The second heavy-hole miniband of a GaAs/AlGaAs superlattice with four layers in 5.8 nm

At zero in-plane momentum, a heavy hole's envelope u(z) has H = −(d/dz) p (d/dz) + V, with p = (38.1/m) meV nm² for a relative mass m. These model layers repeat without end:

layer | material | d (nm) | V (meV) | m
1 | Al0.3Ga0.7As | 0.8 | 150 | 0.38
2 | GaAs | 1.5 | 0 | 0.35
3 | Al0.2Ga0.8As | 1.5 | 100 | 0.37
4 | GaAs | 2 | 0 | 0.35

Enclose miniband 2 for all Bloch vectors, in meV.

All bounds are rounded outwards (lower ones down, upper ones up). Widths, gaps and percentages come from the printed bounds.

A free (Neumann) cut lets u jump, so it can only lower the levels. A hard (Dirichlet) one forces u = 0, and can only raise them. Neither leaves any dependence on the Bloch vector. Cutting all four interfaces leaves boxes with levels V + p(jπ/d)², from j = 0 if free and j = 1 if hard. Here p ≈ 100.26, 109, 103, 109 and pπ²/d² ≈ 1546, 478, 452, 269. Rounded outwards, the free levels start 0, 0, 100 and the hard ones 269, 478, 552.

Cutting through the middles of layers 1 and 3 leaves two wells.

between layers | lowest free levels ≥ | lowest hard levels ≤
1 and 3 | 46.4, 236.0 | 161.2, 635.3
3 and 1 | 37.4, 181.0 | 113.3, 449.3

Sorted, these put miniband 2 in [46.4, 161.2] and miniband 3 above 181.0, which proves a gap between them.

Each level is certified by a count. A layer's solution with end values u and w gives ⟨H − E⟩ = a(u² + w²) − 2buw, where q = √(|E − V|/p), a = pq cot qd and b = pq/sin qd (hyperbolic if E < V). Adding these forms gives an exact Schur complement, a cyclic matrix in which neighbouring interfaces couple by −b (the last by +b if u is antiperiodic). So the levels below E number Σ ⌊qd/π⌋, over layers with E > V, plus that matrix's negative pivots (Wittrick–Williams).

By Floquet theory the bottom of miniband 2 is the second antiperiodic level. At E = 78.4, with p and q unrounded in the later columns:

layer | E − V | q | qd | a | b
1 | −71.6 | 0.8451 | 0.676 | 143.865 | 116.268
2 | 78.4 | 0.8487 | 1.273 | 28.356 | 96.636
3 | −21.6 | 0.4580 | 0.687 | 79.123 | 63.532
4 | 78.4 | 0.8487 | 1.697 | −11.750 | 93.126

From the interface before layer 1, the diagonal is 132.115, 172.221, 107.479, 67.373 and the corner entry 93.126. These rounded entries have pivots 132, 69.9, −26.1, 0.48, of the same signs as the exact ones, so the count is 0 + 1 = 1 and the bottom is above 78.4.

The top of miniband 2 is the second periodic level. At E = 135.9:

layer | E − V | q | qd | a | b
1 | −14.1 | 0.3750 | 0.300 | 129.067 | 123.469
2 | 135.9 | 1.1173 | 1.676 | −12.843 | 122.305
3 | 35.9 | 0.5905 | 0.886 | 49.684 | 78.519
4 | 135.9 | 1.1173 | 2.235 | −95.152 | 154.427

From the interface before layer 1, the diagonal is 33.915, 116.224, 36.841, −45.468 and the corner entry −154.427. These rounded entries have pivots 33.9, −333, 81.7, −0.097, of the same signs as the exact ones, so the count is 0 + 2 = 2 and the top is below 135.9.

Bisecting on the same count gives the levels for each choice of cut:

cut at | bottom ≥ | top ≤ | excess over the last row's width | time
every interface | 0 | 478 | 732% | –
every barrier | 46.4 | 161.2 | 99.8% | 0.2 s
middle of layer 1 only | 70.0 | 137.8 | 18% | 68 ms on average
middle of layer 2 only | 76 | 202 | 119% | –
middle of layer 3 only | 75.5 | 137.6 | 8.1% | –
middle of layer 4 only | 64 | 201 | 138% | –
no cut | 78.44 | 135.90 | – | 46 ms

The free cut in layer 1 loses about 8.4 at the bottom. Adding γu² just after it and subtracting γu² just before it changes nothing in the uncut crystal, but makes the bound 76.92 at γ = 57, 78.44 at γ = 110 and 76.93 at γ = 230 meV nm. These γ are chosen from the uncut crystal's edge state, as about half, once and twice its p(du/dz)/u ≈ 113 there.

With no cut, the bottom is also at most 78.45 and the top at least 135.89, so the width lies in [57.44, 57.46]. Miniband 1 ends in [64.25, 64.26], so the gap below lies in [14.18, 14.20]. Miniband 3 starts in [203.78, 203.79], so the gap above lies in [67.88, 67.90].